The ground-state spin of Mn₆Ni₃ as a tube of 3 stacked triangles

Sites 1, 2, 3, 7, 8, 9 are Mn²⁺ (s = 5/2); sites 4, 5, 6 are Ni²⁺ (s = 1). H = Σ J Sᵢ·Sⱼ over 15 bonds (model values, cm⁻¹):
J = −8 on 4–5, 4–6, 5–6
J = 6 on 1–2, 1–3, 2–3, 7–8, 7–9, 8–9
J = 4 on 1–4, 2–5, 3–6, 4–7, 5–8, 6–9
Without diagonalizing, which total spin from 0 to 18 has the least energy E(S)? M is the total Sᶻ.

Bounds are rounded outwards (lower ones down, upper ones up). Differences and the percentage come from the printed bounds.

Lieb–Mattis fails on the loop 1–2–3–1, with its 3 antiferromagnetic bonds. A best collinear state turns 2, 4, 6, 8 down and frustrates 1–3, 4–5, 5–6, 7–9, for an energy −309 + 2×91 = −127 and |M| = 4.

S(A) sums the spins on the sites A, and a ⊗ b → c gives the sizes of two spins and of their sum. In a coupled state Sᵢ acts as gᵢS(A) (projection theorem), with g = 1 at first. Joining A to B adds the energy K times the product S(A)·S(B), where K = Σ J gᵢgⱼ over the bonds between them:
  Align S(1,7) to 5: g = 1/2.
  Align S(2,8) to 5: g = 1/2.
  Align S(3,9) to 5: g = 1/2.
  S(2,8) with S₅, 5 ⊗ 1 → 4: product (20 − 30 − 2)/2 = −6, K = 2×4×(1/2) = 4, energy −24; g scales by (30 − 6)/20 = 6/5 and −1/5.
  S(1,7) with S₄, 5 ⊗ 1 → 4: product (20 − 30 − 2)/2 = −6, K = 2×4×(1/2) = 4, energy −24; g scales by (30 − 6)/20 = 6/5 and −1/5.
  S(1,4,7) with S(2,5,8), 4 ⊗ 4 → 4: product (20 − 20 − 20)/2 = −10, K = 2×6×(3/5)×(3/5) − 8×(−1/5)×(−1/5) = 4, energy −40; g scales by 1/2 and 1/2.
  S(1,2,4,5,7,8) with S₆, 4 ⊗ 1 → 5: product (30 − 20 − 2)/2 = 4, K = −2×8×(−1/10) = 1.6, energy 6.4; g scales by (20 + 4)/30 = 4/5 and 1/5.
  S(1,2,4…8) with S(3,9), 5 ⊗ 5 → 0: product (0 − 30 − 30)/2 = −30, K = 4×6×(6/25)×(1/2) + 2×4×(1/5)×(1/2) = 3.68, energy −110.4.
So min E ≤ −2×24 − 40 + 6.4 − 110.4 = −192, with S = 0. A matrix-product state certifies E(0) ≤ −205.57. Any sector with a lower bound above that is out.

Split H − 29.6M into solvable pieces and their symmetry images, whose minima add up to a lower bound. M′ is a piece's own M:
  0.8 S₁·S₄ − 2M′ is least at 5/2 ⊗ 1 → 3/2: 0.8×(−3.5) − 2×(3/2) = −5.8; likewise S₂·S₅, S₃·S₆, S₄·S₇, S₅·S₈ and S₆·S₉
  −11.2 S₄·S₅ is least at 1 ⊗ 1 → 2: 11.2×(−1) = −11.2; likewise S₄·S₆ and S₅·S₆
  2.2 S(1,2,3)² − 14.8M′ is least at spin 5/2: 2.2×8.75 − 14.8×(5/2) = −17.75; likewise S(7,8,9)²
  1.6 S(1,5)·S(2,4) − 6.4M′ is least at 7/2 ⊗ 7/2 → 3: 1.6×(−9.75) − 6.4×3 = −34.8 [6 images]
Bonds in several pieces get their full J: 4.4 + 1.6 = 6 on 1–2; 2×1.6 + 0.8 = 4 on 1–4; 2×1.6 − 11.2 = −8 on 4–5 (and bonds equivalent by symmetry). The pieces' fields total 14.8 + 2×6.4 + 2 = 29.6 on 1, 2, 3, 7, 8, 9; 4×6.4 + 2×2 = 29.6 on 4, 5, 6. Subtract the squares' s(s+1) terms, 115.5. The sum is −6×5.8 − 3×11.2 − 2×17.75 − 6×34.8 − 115.5 = −428.2, so at M = S, E(S) ≥ −428.2 + 29.6S. That reaches −205.57 at S ≈ 7.52, and excludes S ≥ 8.

A moment bound minimizes ⟨H⟩ requiring only ⟨O†O⟩ ≥ 0 for spin polynomials O of a given degree (at degree 3, scalars and vectors on connected sites), and that S² acts as S(S+1) in the moments used. Optimality adds two facts about a sector's lowest state: ⟨[H, Sᵢ·Sⱼ×Sₖ]⟩ = 0, and ⟨[O, [H, O]]⟩ ≥ 0 for O = Σ c Sᵢ·Sⱼ. Certified bounds on E(S) (costs are for S = 0), with a dash where one wasn't run:
S | multiplets | degree 1 (6 moments, <0.1 s) ≥ | degree 2 (80, <0.1 s) ≥ | + optimality (80, <0.1 s) ≥ | + degree 3 (412, 0.4 s) ≥ | trial ≤
0 | 2581 | −238.05 | −208.99 | −208.56 | −206.58 | −205.57
1 | 7407 | −242.90 | −208.81 | −208.35 | −206.07 | −203.61
2 | 11,295 | −242.75 | −205.99 | −205.55 | −203.28 | –
3 | 13,833 | −239.50 | −200.14 | – | – | –
4 | 14,859 | −233.21 | −191.15 | – | – | –
5 | 14,466 | −223.88 | −178.92 | – | – | –
6 | 12,957 | −211.52 | −163.46 | – | – | –
7 | 10,755 | −196.13 | – | – | – | –
The spins not listed are already excluded.

Degree 1 removes S = 7; degree 2 removes S = 3 to 6; optimality removes S = 2; degree 3 removes none. E(0) is enclosed to 1.01 cm⁻¹ (0.49% of 205.57). The bounds don't decide between S = 0 and 1. The trial energy for S = 1 is 1.96 cm⁻¹ above that for 0, and E(1) is enclosed to 2.46. The collinear 4 is ruled out.

Uncertified, symmetrized ⟨Sᵢ·Sⱼ⟩ at S = 0 in the last relaxation (trial state in brackets), for one bond of each symmetry class: −3.97 (−3.96) on 1–2, −2.75 (−2.73) on 1–4, −0.10 (−0.10) on 4–5.